Gap of a frustration-free condensate with 4 modes

N bosons with annihilators a, b, c, d have the Hamiltonian H/N, where H = B₁†B₁ + B₂†B₂ + B₃†B₃ + B₄†B₄ + B₅†B₅ + B₆†B₆ and
B₁ = a² − 2ad
B₂ = ab − 4d²
B₃ = ac − bd
B₄ = ac − 2c²
B₅ = 2ad − b²
B₆ = ad − bd
Bound the least nonzero level Δ as N → ∞.

All bounds are rounded outwards (lower ones down, upper ones up). The percentage width comes from the printed bounds.

H is a sum of positive terms hᵢⱼ, one for each pair of particles. On monomials in the creation operators it acts by differentiation, and is an integer matrix. Two particles: H = [[2,0,−2,0,0,0], [0,2,0,0,−1,−4], [−4,0,9,−4,−1,0], [0,0,−2,2,0,0], [0,−1,−1,0,2,0], [0,−2,0,0,0,8]] on a²,ac,ad,b²,bd,c²; H = [[1,−8], [−4,32]] on ab,d²; and H = 0 on any other pair. So a pair term has norm 33.

Upper bounds. A condensate φ on which every B vanishes has zero energy. Move one boson to an eigenvector of the weighted sum of ∇B∇Bᵀ/|φ|². That state is an eigenstate of H/N up to an error of order 1/√N, so each nonzero eigenvalue x is at least Δ. For example, by amplitudes a:b:c:d,
2:2:1:1 has [[15,−6,0,−18], [−6,22,−2,−30], [0,−2,8,−4], [−18,−30,−4,100]]/10, x(50x³ − 725x² + 1923x − 1146) = 0, so Δ ≤ 0.8558.

Lower bounds. H² sums products of pair terms that coincide (≥ 0), share one particle (T) or are disjoint (R ≥ 0). If T + tR ≥ κH for n particles and some fixed t, averaging over the n-subsets of N particles gives T + tR(n − 3)/(N − 3) ≥ κH(N − 2)/(n − 2). For large N the left side is at most H², so Δ ≥ κ/(n − 2).

Lower bounds on Δ as n grows. Knabe's version uses only the n-particle gap ε and the pair term's norm, and the other columns are κ/(n − 2):
n | largest matrix | gap ε of H ≥ | Knabe (ε − 33)/(n − 2) | t = 0 | t = 1 | t = 100 | seconds
3 | 20 | 0.5128 | none | fails (≈ −9.5) | fails (≈ −9.5) | fails (≈ −9.5) | 0.02
4 | 35 | 1.318 | none | fails (≈ −6.1) | fails (≈ −5.0) | fails (≈ −0.14) | 0.02
5 | 56 | 1.948 | none | fails (≈ −4.4) | fails (≈ −2.8) | 0.787 | 0.03
7 | 120 | 3.236 | none | fails (≈ −2.7) | fails (≈ −0.16) | 0.827 | 0.07
10 | 286 | 5.308 | none | fails (≈ −1.3) | 0.200 | 0.840 | 0.3

So 0.840 ≤ Δ ≤ 0.8558, a width of 1.8% of the upper bound. A worst state (uncertified) at n = 10, t = 100 has mean composition 37:36:18:9%, against 40:40:10:10% for the best condensate above.